Free energy of a three-state model with exclusions on the square lattice

Each site of the infinite square lattice is in one of the states a, b, c. Nearest neighbours may not form the pairs ac, bb or cc, in either order. The states have activities (1, 3, 3). Bound κ = lim Z^(1/N), where Z sums these weights on a rectangle of N sites with free boundaries. The free energy per site is −kT ln κ.

Bounds are rounded outwards (lower ones down, upper ones up), and the gaps between them come from the printed numbers.

Let λₙ and μₙ be the growth factors of Z per row on an open strip and on a cylinder, with rows of n sites. Building Z column by column instead uses a matrix S that is symmetric, because the weights are mirror symmetric. Rayleigh's principle for S, with half of a strip as trial vector, gives κ^(n−m) ≥ λₙ/λₘ for odd m < n, and tr Sⁿ gives κⁿ ≤ μₙ for even n (Calkin–Wilf).

Each growth factor is the top eigenvalue of a transfer matrix T. Rows equivalent under spatial symmetry form one class. Entry (i, j) sums the weights of all rows of class j that can follow one of class i. Rows that are forbidden, or that nothing can follow, are left out.

Strip of 1, on a, b, c: T = [1 3 0; 1 0 3; 0 3 0] has the characteristic factor x³ − x² − 12x + 9, so λ₁ ≈ 3.6253.
Strip of 2, on aa, ab, bc: T = [1 6 0; 1 3 9; 0 3 9] has the characteristic factor x³ − 13x² + 6x + 54, so λ₂ ≈ 12.139. Closing it changes nothing, so μ₂ = λ₂.
Strip of 3, on aaa, aab, aba, abc, bab, bcb, cbc: T = [1 6 3 0 9 0 0; 1 3 3 9 0 0 0; 1 6 0 0 9 27 0; 0 3 0 0 9 27 0; 1 0 3 18 0 0 27; 0 0 3 18 0 0 27; 0 0 0 0 9 27 0] maps (14, 12, 39, 38, 43, 43, 37) to (590, 509, 1634, 1584, 1814, 1800, 1548), so 1584/38 ≤ λ₃ ≤ 509/12. Numerically, λ₃ ≈ 41.866.
Cylinder of 3, on aaa, aab: T = [1 9; 1 6], so μ₃ = (7 + √61)/2 ≈ 7.4051.
Strip of 4, on aaaa, aaab, aaba, aabc, abab, abcb, baab, babc, bcbc: T = [1 6 6 0 18 0 9 0 0; 1 3 6 9 9 0 0 27 0; 1 6 3 0 9 27 9 0 0; 0 3 0 0 9 27 9 0 0; 1 3 3 9 9 27 0 27 81; 0 0 3 9 9 27 0 27 81; 1 0 6 18 0 0 0 0 0; 0 3 0 0 9 27 0 27 81; 0 0 0 0 9 27 0 27 81] maps (41, 76, 73, 70, 273, 271, 12, 267, 265) to (5957, 11003, 10598, 10110, 39566, 39297, 1739, 38676, 38448), so 10110/70 ≤ λ₄ ≤ 5957/41. Numerically, λ₄ ≈ 145.01.
Cylinder of 4, on aaaa, aaab, abab, abcb, bcbc: T = [1 12 18 0 0; 1 9 9 27 0; 1 6 9 54 81; 0 3 9 54 81; 0 0 9 54 81] maps (5, 9, 34, 34, 34) to (725, 1310, 4955, 4923, 4896), so 4896/34 ≤ μ₄ ≤ 4955/34. Numerically, μ₄ ≈ 144.41.
Cylinder of 6, on aaaaaa, aaaaab, aaabab, aaabcb, aabaab, ababab, ababcb, abcbcb, bcbcbc: T = [1 18 54 0 27 54 0 0 0; 1 15 36 27 18 27 81 0 0; 1 12 27 54 9 27 162 243 0; 0 3 18 54 9 27 162 243 0; 1 12 18 54 18 0 0 0 0; 1 9 27 81 0 27 243 729 729; 0 3 18 54 0 27 243 729 729; 0 0 9 27 0 27 243 729 729; 0 0 0 0 0 27 243 729 729], so μ₆ ≈ 1735.1.

Each eigenvalue lies between a Rayleigh quotient and the largest ratio (Tv)ᵢ/vᵢ of a positive vector (Collatz–Wielandt), and what follows uses those enclosures unrounded, or the exact values. The table takes the best m, and gives the least gap so far in ln κ over the estimated entropy, Δ ≈ 0.285 per site.
n | m | κ ≥ | κ ≤ | gap/Δ | time
2 | 1 | 3.3485 | 3.4842 | 14% | <0.01 s
3 | 1 | 3.3982 | – | 8.8% | <0.01 s
4 | 3 | 3.4637 | 3.4666 | 0.29% | <0.01 s
5 | 3 | 3.4649 | – | 0.17% | <0.01 s
6 | 5 | 3.466409 | 3.466471 | 0.0063% | 0.02 s
7 | 5 | 3.466434 | – | 0.0037% | <0.01 s
8 | 7 | 3.4664678 | 3.4664693 | 0.00015% | 0.06 s
9 | 7 | 3.46646841 | – | 9.0×10⁻⁵% | 0.05 s
10 | 9 | 3.466469159 | 3.466469191 | 3.2×10⁻⁶% | 0.7 s

Parity matters here: μ₃^(1/3) = 1.949 is below κ. The trial vector may also weight the states a, b, c along each side of the strip: (1, 30, 1) lifts √(λ₃/λ₁) from 3.3982 to 3.4634, and (1, 30, 1) lifts √(λ₅/λ₃) from 3.464925 to 3.466419.

Altogether 1.2431365424 ≤ ln κ ≤ 1.2431365518. With all weights raised to the powers 1 ∓ 0.0002, μ₁₀ gives κ ≤ 3.465804957 and κ ≤ 3.467133571. As ln κ is convex in that power, chords to κ ≥ 3.466469159 bound its slope, the mean log weight per site: 0.95813 ≤ ⟨ln w⟩ ≤ 0.95825. So the entropy has 0.28488 ≤ ln κ − ⟨ln w⟩ ≤ 0.28501.